The best order of 6 unequal line charges on a ring

6 classical particles move on a circle of radius 1: 1 of kind A (charge q = 1), 2 of kind B (charge q = 2), 2 of kind C (charge q = 3) and 1 of kind D (charge q = 9). A pair at chord distance r adds −qq′ ln r. Find the order in the ground state, and enclose its energy E₀.

Bounds, including the cost of other orders, are rounded outwards (lower ones down, upper ones up), and the closest rival's energy down and its slack up. Percentages come from the printed bounds.

Clusters first. Each pair is best off diametrically opposite, which gives AB 2 × (−1.3863), AC 2 × (−2.0794), AD 1 × (−6.2383), BB 1 × (−2.7726), BC 4 × (−4.1589), BD 2 × (−12.4766), CC 1 × (−6.2383), CD 2 × (−18.715). So E₀ ≥ −101.20. The sum of a triple's three such pair energies has the minimum (certified as below) ABB −4.499 (×1), ABC −6.301 (×4), ABD −17.882 (×2), ACC −8.697 (×1), ACD −24.071 (×2), BBC −8.859 (×2), BBD −23.796 (×1), BCC −11.631 (×2), BCD −30.016 (×4), CCD −36.343 (×1). Each pair lies in 4 triples, and dividing the total by 4 gives E₀ ≥ −85.88. The 15 clusters of 4, divided by 6, give −75.59. The 6 clusters of 5, divided by 4, give −68.01.

In a fixed cyclic order a pair's angle θ stays between 0 and 2π, and with r = 2 sin(θ/2) its energy has a second derivative of at least (1/4)qq′. Under shifts δ with Σqδ = 0, the pairs' Taylor terms ½ × (1/4)qq′(δ − δ′)² add up to (5/2)Σqδ², as Σq = 20. So trial angles with net torques G (per radian) bound their whole order by E ≥ E_trial − Σ (1/10)G²/q. Take ABCCBD at 0, 34, 83, 140, 190, 281 degrees. For each later particle, a row gives the distance, the pair energy and the torque on that particle, each calculated from the angles.
A₁ | 0.585, 1.07316, 3.271 | 1.325, −0.84478, 1.695 | 1.879, −1.89283, 0.546 | 1.992, −1.37867, −0.087 | 1.272, −2.16642, −5.459
B₂ | 0.829, 1.12241, 6.583 | 1.597, −2.80978, 2.261 | 1.956, −2.68421, 0.425 | 1.668, −9.20679, −5.957
C₃ | 0.954, 0.42083, 8.288 | 1.608, −2.84888, 2.22 | 1.975, −18.3805, −2.138
C₄ | 0.845, 1.00883, 6.434 | 1.885, −17.1201, 4.781
B₅ | 1.427, −6.39404, 8.844
particle | G | slack
A₁ | 0.034 | 0.00012
B₂ | −0.041 | 8.4×10⁻⁵
C₃ | −0.092 | 0.00028
C₄ | −0.12 | 0.00048
B₅ | 0.148 | 0.0011
D₆ | 0.071 | 5.6×10⁻⁵
The rows' pair energies sum to −5.20954 − 13.57837 − 20.80855 − 16.11127 − 6.39404. The minimum for ABCCBD is therefore in [−62.1039, −62.1017].

trial for ABCCBD | lower | upper | gap/(Σ_pairs qq′)
equal spacing | −67.3 | −57.6 | 6.6%
equilibrium rounded to 5° | −62.127 | −62.068 | 0.040%
equilibrium rounded to 1° | −62.1039 | −62.1017 | 0.0015%
equilibrium rounded to 0.1° | −62.102729 | −62.102709 | 1.4×10⁻⁵%
Here Σ_pairs qq′ = 146. Measured from the final upper bound, the cluster bounds leave 27%, 16%, 9.2% and 4.0%.

The closest rival, ACCBBD, taken at 0, 42, 99, 148, 190, 280, has the torques −0.025, −0.018, 0.156, −0.087, −0.069, 0.043, so it can't go below its energy less its slack, −62.09213 − 0.00153 = −62.09366. Certifying all 16 orders (up to rotation and reflection) at their equilibria, in interval arithmetic, took 0.02 s.
rank | order | spacings, each to the nearest degree | E, at least
1 | ABCCBD | 34, 49, 57, 51, 91, 79 | −62.102719
2 | ACCBBD | 42, 57, 49, 42, 90, 80 | −62.09273
3 | ACBCBD | 42, 49, 49, 50, 91, 80 | −62.0904
4 | ABDBCC | 33, 90, 91, 51, 57, 39 | −62.0582
5 | ACBDBC | 39, 50, 91, 91, 50, 39 | −62.0561
6 | ABCBCD | 34, 49, 49, 50, 100, 79 | −62.0340
7 | ABBCCD | 33, 41, 48, 58, 101, 79 | −62.0147
8 | ACBBCD | 42, 48, 40, 49, 100, 80 | −62.0089
9 | ACBBDC | 39, 48, 42, 90, 100, 40 | −61.995
10 | ABDCBC | 33, 90, 100, 50, 48, 39 | −61.989
11 | ABCBDC | 31, 48, 50, 91, 100, 40 | −61.972
12 | ABCDBC | 31, 49, 100, 91, 50, 39 | −61.966
13 | ABBDCC | 31, 41, 90, 101, 58, 39 | −61.960
14 | ABCCDB | 31, 48, 58, 101, 90, 32 | −61.959
15 | ABBCDC | 31, 40, 49, 100, 100, 39 | −61.886
16 | ABCDCB | 31, 49, 100, 100, 49, 31 | −61.869
The first equilibrium's energy is at most −62.102718. So −62.102719 ≤ E₀ ≤ −62.102718, and the ground state is ABCCBD. Any inequivalent order costs at least 0.0099 more, about 0.0068% of Σ_pairs qq′.